Weighted clusters for the spin-1/2 XXZ model on the three-dimensional Lieb lattice, Δ = 0.5

Spins 1/2 sit on the infinite three-dimensional Lieb lattice (a simple cubic lattice with an extra site on every bond). Its 3D cell has four sites (A, B1 to B3), and B1(0,1,0) is B1 shifted by (0,1,0) cells. Each cell's six bonds are equivalent, with J = 1: A–B1, A–B1(0,1,0), A–B2, A–B2(0,0,1), A–B3, A–B3(−1,0,0).
H = Σ J (SˣᵢSˣⱼ + SʸᵢSʸⱼ + Δ SᶻᵢSᶻⱼ) counts each bond once, with Δ = 0.5 and ħ = 1. Bound the ground-state energy per site, e.

Bounds are rounded outwards (lower ones down, upper ones up). Unless stated otherwise, gaps and percentages come from the printed numbers.

Let t be the mean of ⟨SˣSˣ + SʸSʸ⟩ over the bonds and z that of ⟨SᶻSᶻ⟩ over the bonds. Then e = 1.5 t + 0.75 z. One bond splits by its total Sᶻ, with levels −0.625, 0.375, 0.125. Term by term, e ≥ −(3/2) × 0.625 = −0.9375.

Any state bounds e from above. These repeat a unit along the given cell vectors, perhaps with commuting or disjoint gates on top, so that interval arithmetic can evaluate them on the infinite lattice.
optimized unit | repeated by | e ≤
four unentangled spins | (1,0,0) (0,1,0) (0,0,1) | −0.375 + 10⁻⁶
four spins with 6 commuting gates exp(−iθSᶻSᶻ), one a bond, in local axes | (1,0,0) (0,1,0) (0,0,1) | −0.4401
one 16-site cluster | (1,1,1) (1,1,−1) (1,−1,1) | −0.4204
one 16-site cluster joined by four 4-site gates | (1,1,1) (1,1,−1) (1,−1,1) | −0.4413

For Anderson's cluster bound, spread one cell's total couplings, 6 for t and 3 for z, over the matching terms in a cluster, to make an operator W. Averaged over its symmetry copies, ⟨W⟩ = 4e in the ground state, so e ≥ λ/4 for its lowest eigenvalue λ. The weights can be tuned, and other terms added with weights that cancel over equivalent places, since neither changes that average. These are six of 35 clusters tried with tuned weights, each the best trade-off of bound and simplicity in its size range, except V, picked as a weaker contrast:
I, A with four of its six neighbours: A, B2, B3, B2(0,0,1), B3(−1,0,0)
II, A with its six neighbours: A, B1, B2, B3, B1(0,1,0), B2(0,0,1), B3(−1,0,0)
III, A with its six neighbours and two further sites: A, B1, B1(0,1,0), A(0,−1,0), A(0,1,0), B2, B3, B2(0,0,1), B3(−1,0,0)
IV, A with its six neighbours and four further sites: A, B1, B1(0,1,0), B2, B3, B2(0,0,1), B3(−1,0,0), A(1,0,0), A(−1,0,0), A(0,0,1), A(0,0,−1)
V, a bond with its six neighbours and three further sites: A, B1, A(0,−1,0), B1(0,1,0), A(0,1,0), B1(0,−1,0), B1(0,2,0), B2, B3, B2(0,0,1), B3(−1,0,0)
VI, B1 with its two neighbours and eleven further sites: B1, A(0,−1,0), A, B1(0,−1,0), B1(0,1,0), B2(0,−1,0), B3(0,−1,0), B2(0,−1,1), B3(−1,−1,0), A(0,−2,0), B2, B3, B2(0,0,1), B3(−1,0,0)

The table has certified lower bounds on e, with the number of free weights in brackets. The gap is from a row's best bound to the best trial state's energy, relative to that energy's magnitude, 0.4413.
cluster | sites | bonds | equal weights | tuned weights | added pair terms | added four-site terms | gap | seconds
I | 5 | 4 | −0.5086 | none free | none free | none free | 15% | <0.1
II | 7 | 6 | −0.4654 | none free | none free | none free | 5.5% | 0.2
III | 9 | 8 | −0.5231 | −0.4623 (4) | −0.4617 (8) | −0.4617 (38) | 4.6% | 2
IV | 11 | 10 | −0.5586 | −0.4600 (4) | −0.4588 (10) | −0.4587 (131) | 3.9% | 8
V | 11 | 10 | −0.5166 | −0.4617 (6) | −0.4566 (14) | −0.4566 (66) | 3.5% | 12
VI | 14 | 13 | −0.4789 | −0.4556 (12) | −0.4506 (40) | not run | 2.1% | 24
On VI, tuned weights close 62% of the gap from −0.4789 and added pair terms 13%.

Number the sites of VI from 1 to 14. Each row's terms share its weight evenly.
for | terms | equal weight | mean in a ground state of that W | tuned weight
t | 1–2 | 6/13 | −0.261 | 1.2
t | 1–3 | 6/13 | −0.258 | 1.1
t | 2–4 | 6/13 | −0.164 | 0.5
t | 2–6, 2–7, 2–8, 2–9 | 24/13 | −0.293 | 1.7
t | 3–5 | 6/13 | −0.290 | 0.3
t | 3–11, 3–12, 3–13, 3–14 | 24/13 | −0.290 | 1.2
t | 4–10 | 6/13 | −0.461 | 0
z | 1–2 | 3/13 | −0.045 | −0.3
z | 1–3 | 3/13 | −0.041 | −0.3
z | 2–4 | 3/13 | −0.032 | 0.3
z | 2–6, 2–7, 2–8, 2–9 | 12/13 | −0.053 | 1.6
z | 3–5 | 3/13 | −0.046 | 0.3
z | 3–11, 3–12, 3–13, 3–14 | 12/13 | −0.046 | 1.3
z | 4–10 | 3/13 | −0.213 | 0.1
Equal weights let t be −0.461 on 4–10 but −0.164 on the equivalent 2–4. Tuning gives these two terms the weights 0 and 0.50, and both means become −0.279 in a mixture of the tuned W's lowest states. For total Sᶻ = 0, 1, 2, 3, 4, W's lowest levels are −1.8231, −1.8202, −1.8028, −1.7650, −1.6940, and no other sector goes below the least of them. With these rounded weights, interval Cholesky factorization proves W ≥ −1.8231, so e ≥ −0.4558. The table's −0.4556 comes from a separate certificate, with the weights tuned to seven decimals.

That optimum still tells apart operators that the lattice makes equivalent. Added terms equalize the sets (a), (b) and (c) in turn, each the best of up to four tried, using nine of the 28 further free weights.
set | added terms | mean just before its turn | weight
(a) | SˣSˣ + SʸSʸ on 2–11, 2–12, 2–13, 2–14 | −0.218 | 0.48
(a) | SˣSˣ + SʸSʸ on 3–6, 3–7, 3–8, 3–9 | −0.219 | −0.15
(a) | SˣSˣ + SʸSʸ on 6–10, 7–10, 8–10, 9–10 | −0.251 | −0.33
(b) | Sᶻ₁Sᶻ₁₀ | −0.009 | −0.09
(b) | Sᶻ₂Sᶻ₅ | 0.012 | 0.11
(b) | Sᶻ₃Sᶻ₄ | 0.0004 | −0.02
(c) | Sᶻ₁Sᶻ₆, Sᶻ₁Sᶻ₇, Sᶻ₁Sᶻ₈, Sᶻ₁Sᶻ₉ | −0.013 | −0.02
(c) | Sᶻ₁Sᶻ₁₁, Sᶻ₁Sᶻ₁₂, Sᶻ₁Sᶻ₁₃, Sᶻ₁Sᶻ₁₄ | −0.015 | −0.19
(c) | Sᶻ₄Sᶻ₆, Sᶻ₄Sᶻ₇, Sᶻ₄Sᶻ₈, Sᶻ₄Sᶻ₉ | −0.013 | −0.03
(c) | Sᶻ₅Sᶻ₁₁, Sᶻ₅Sᶻ₁₂, Sᶻ₅Sᶻ₁₃, Sᶻ₅Sᶻ₁₄ | −0.012 | 0.08
(c) | Sᶻ₆Sᶻ₇, Sᶻ₆Sᶻ₉, Sᶻ₇Sᶻ₈, Sᶻ₈Sᶻ₉ | −0.010 | 0.07
(c) | Sᶻ₁₁Sᶻ₁₂, Sᶻ₁₁Sᶻ₁₄, Sᶻ₁₂Sᶻ₁₃, Sᶻ₁₃Sᶻ₁₄ | −0.007 | 0.09
The 14 earlier weights are now 1.05, 0.74, 1.15, 1.89, 0.1, 0.58, 0.49, 0.21, −0.34, 0.06, 2.57, 0.2, 0.64, −0.34. With this rounding, W ≥ −1.8156, so e ≥ −0.4539, a gain of 0.0019. With unrounded weights, the three steps bring 73%, 17% and 10% of the gain. The table's −0.4506 comes from a separate certificate, with all 40 free weights tuned to seven decimals.

The best lower bound is the table's entry for VI with added pair terms, whose certificate isn't printed. So −0.4506 ≤ e ≤ −0.4413, which is 0.0663 to 0.0756 below the unentangled state's −0.375. Quantum Monte Carlo on 864 sites at temperature 1/40 gives an uncertified −0.4425 ± 0.0001, 87% of the way from the lower bound to the upper.
uncertified mean | optimum of cluster VI | best trial state | difference × coefficient in e
t | −0.2768 | −0.2685 | 0.0125
z | −0.0470 | −0.0515 | −0.0034
The last column adds up to 0.0091, which differs from cluster VI's gap of 0.0093 owing to rounding.

Retuning cluster IV, without added terms, at other values of Δ gives these bounds, beside its uncertified means:
Δ | e ≥ | t | z
−0.1 | −0.4196 | −0.28 | −0.04
0.1 | −0.4323 | −0.28 | −0.04
0.3 | −0.4459 | −0.28 | −0.05
0.7 | −0.4748 | −0.28 | −0.05
0.9 | −0.4905 | −0.28 | −0.06
1.3 | −0.5816 | −0.12 | −0.20
Used as a trial state at another Δ, the original ground state has energy e + (1.5 z)(Δ − 0.5), which can't be below that row's bound. Since e ≤ −0.4413, Δ = 0.9 gives z ≥ (−0.4905 + 0.4413)/0.6 ≥ −0.082 and Δ = −0.1 gives z ≤ (−0.4196 + 0.4413)/(−0.9) ≤ −0.024.